Casimir inequalities for the spin-(½, 1) Heisenberg cross-coupled ladder

Each cell n ∈ ℤ has spins aₙ and bₙ of lengths ½ and 1 (ħ = 1), and

H = Σₙ [4 (aₙ·aₙ₊₁ + bₙ·bₙ₊₁ + aₙ·bₙ) + aₙ·bₙ₊₁ + bₙ·aₙ₊₁].

Bound the ground-state energy per cell, e, in exact rationals by adding angular momenta.

Bounds and percentage ranges are rounded outwards (lower ends down, upper ends up), but a fraction's decimal after ≈ is rounded to the nearest. The gap and percentages come from the printed bounds.

Averaged over n, let x = ⟨aₙ·aₙ₊₁⟩, y = ⟨bₙ·bₙ₊₁⟩, z = ⟨aₙ·bₙ⟩ and u = ⟨aₙ·bₙ₊₁ + bₙ·aₙ₊₁⟩/2, so that e = 4x + 4y + 4z + 2u. A block here is two groups of spins, with one coupling inside each and one between them. The pairs in a group of total length A add up to [A(A + 1) − Σs(s + 1)]/2, and groups of lengths A ≥ B have a scalar product in [−B(A + 1), AB]. A block's lowest level, averaged over its images under the lattice's symmetries, is a linear inequality on the means, and a linear program combines these.

Single bonds give x ≥ −3/4, y ≥ −2, z ≥ −1 and u ≥ −1, so e ≥ −3 − 8 − 4 − 2 = −17.

Blocks of three spins:
- a₂·(a₁ + a₃) ≥ −½×(1 + 1), so x ≥ −1/2 (the last optimum had −3/4).
- With b₁ + a₂ of length ½ or 3/2, 3 a₁·(b₁ + a₂) + b₁·a₂ is at least −9/4 − 1 = −13/4 or −15/4 + 1/2 = −13/4, so 3x + 3z + u ≥ −13/4 (was −25/4).
- b₂·(b₁ + b₃) ≥ −1×(2 + 1), so y ≥ −3/2 (was −2).
- (b₁ + a₂ + b₂)² ≥ 3/4 (spin ½ or more) puts its three pairs' sum at or above (3/4 − 2×2 − 3/4)/2, so y + z + u ≥ −2 (was −4).
Then e = x + (3x + 3z + u) + 3y + (y + z + u) ≥ −1/2 − 13/4 − 9/2 − 2 = −41/4 = −10.25. An optimal point is x = −1/2, y = −3/2, z = −5/8, u = 1/8.

Blocks of four spins:
- a₂·(a₁ + b₂ + a₃) ≥ −½×(2 + 1), so 2x + z ≥ −3/2 (was −13/8).
- With a₂ + b₂ of length ½ or 3/2, (b₁ + b₃)·(a₂ + b₂) + 2 a₂·b₂ is at least −3/2 − 2 = −7/2 or −9/2 + 1 = −7/2, so y + z + u ≥ −7/4 (was −2).
Then e = 2(2x + z) + 2y + 2(y + z + u) ≥ −3 − 3 − 7/2 = −19/2 = −9.5. An optimal point is x = −1/2, y = −3/2, z = −1/2, u = 1/4. Such blocks of five or six gain nothing in x, y, z and u alone.

Bring in the uncoupled p = ⟨bₙ·bₙ₊₂⟩, which must cancel in the end:
- With b₁ + a₂ + b₂ of length ½, 3/2 or 5/2, 3 a₁·(b₁ + a₂ + b₂) + b₁·a₂ + b₁·b₂ + a₂·b₂ is at least −9/4 − 2 = −17/4, −15/4 − 1/2 = −17/4 or −21/4 + 2 = −13/4, so 3x + y + 4z + 4u ≥ −17/4.
- With b₁ + a₂ + b₃ of length ½, 3/2 or 5/2, 5 b₂·(b₁ + a₂ + b₃) + 2 (b₁·a₂ + b₁·b₃ + a₂·b₃) is at least −5 − 4 = −9, −25/2 − 1 = −27/2 or −35/2 + 4 = −27/2, so 10y + 5z + 4u + 2p ≥ −27/2.
- b₁·b₃ ≤ 1×1, so p ≤ 1.
Then e = (4/9)x + (1/9)(3x + y + 4z + 4u) + (29/18)(2x + z) + (7/18)(10y + 5z + 4u + 2p) − (7/9)p ≥ −2/9 − 17/36 − 29/12 − 21/4 − 7/9 = −329/36 ≈ −9.1389. An optimal point is x = −1/2, y = −49/36, z = −1/2, u = 11/72, p = 1.

Bring in the uncoupled q = ⟨aₙ·aₙ₊₂⟩, which must cancel in the end:
- With a₁ + b₂ + a₃ of length 0, 1 or 2, 4 a₂·(a₁ + b₂ + a₃) + a₁·b₂ + a₁·a₃ + b₂·a₃ is at least 0 − 7/4 = −7/4, −4 − 3/4 = −19/4 or −6 + 5/4 = −19/4, so 8x + 4z + 2u + q ≥ −19/4.
- a₁·a₃ ≤ ½×½, so q ≤ 1/4.
Then e = (6/5)(2x + z) + (1/5)(8x + 4z + 2u + q) + (2/5)(10y + 5z + 4u + 2p) − (4/5)p − (1/5)q ≥ −9/5 − 19/20 − 27/5 − 4/5 − 1/20 = −9. An optimal point is x = −1/2, y = −3/2, z = −1/2, u = 1/2, p = 1, q = 1/4.

All two-group blocks of up to six among seven consecutive spins (ordered a₁, b₁, a₂, …), with 10 unknowns, stay at −9. The uncoupled p and q were picked with hindsight, by trying subsets of the means in this program's certificate.

From above, take products of blocks in which two groups at full length are coupled to their least total spin. The projection theorem gives the moments, and a bond between blocks has their product. Periods of 1, 2, 3 and 4 cells were searched.
- Single spins, repeated every two cells: point a₁, b₂ up and b₁, a₂ down. Then x = −1/4, y = −1, z = −1/2 and u = 1/2, so e ≤ −6.
- Pairs: nothing lower was found.
- Up to four spins, repeated every two cells: couple a₁ + b₂ (spin 3/2) with b₁ + a₂ (spin 3/2) to a singlet, so that, for example, ⟨a₁·a₂⟩ = −5/12, ⟨b₁·b₂⟩ = −5/3 and ⟨a₁·b₁⟩ = −5/6. Then x = (−5/12 + 0)/2 = −5/24, y = (−5/3 + 0)/2 = −5/6, z = −5/6 and u = (2×1/2 + 2×0)/4 = 1/4, so e ≤ −7.

Numerically, weighted clusters of 10 spins certify e ≥ −8.591 (1 s for the best cluster tried), and a matrix-product state of bond dimension 32 certifies e ≤ −8.410 (0.9 s). The gap between the rational bounds −9 and −7 is 2.00, about 24% of |e| ≈ 8.410. By the numerical bounds, the rational lower bound's own error is 20 to 30% of that gap.

The matrix-product state has x = −0.350, y = −1.273, z = −0.694, u = 0.429, p = 0.719 and q = 0.163 (uncertified). Its excess over −9, which includes its own error, is the sum of each inequality's slack times its multiplier:

inequality | slack | multiplier | product
2x + z ≥ −3/2 | 0.106 | 6/5 | 0.127
8x + 4z + 2u + q ≥ −19/4 | 0.195 | 1/5 | 0.039
10y + 5z + 4u + 2p ≥ −27/2 | 0.454 | 2/5 | 0.182
p ≤ 1 | 0.281 | 4/5 | 0.225
q ≤ 1/4 | 0.087 | 1/5 | 0.017

These products, from the rounded means, add up to 0.590.

With coupling J on the u bonds, e = 4x + 4y + 4z + 2Ju. Keep to coupled pairs. Other blocks then matter too, and give 2y + z ≥ −7/2, 3x + 3y + 4z + 6u ≥ −7, 2x + u ≥ −3/2, x + u ≥ −1, y + u ≥ −2 and u ≥ −3/4.

J | optimal x, y, z, u | e ≥
0 to 2 | −1/2, −3/2, −1/2, 1/4 | −10 + (1/2)J
2 to 3 | −1/2, −3/2, −1/4, 0 | −9
3 to 4 | −1/2, −3/2, 1/2, −1/2 | −6 − J
4 to 16 | −1/4, −5/4, 1/2, −3/4 | −4 − (3/2)J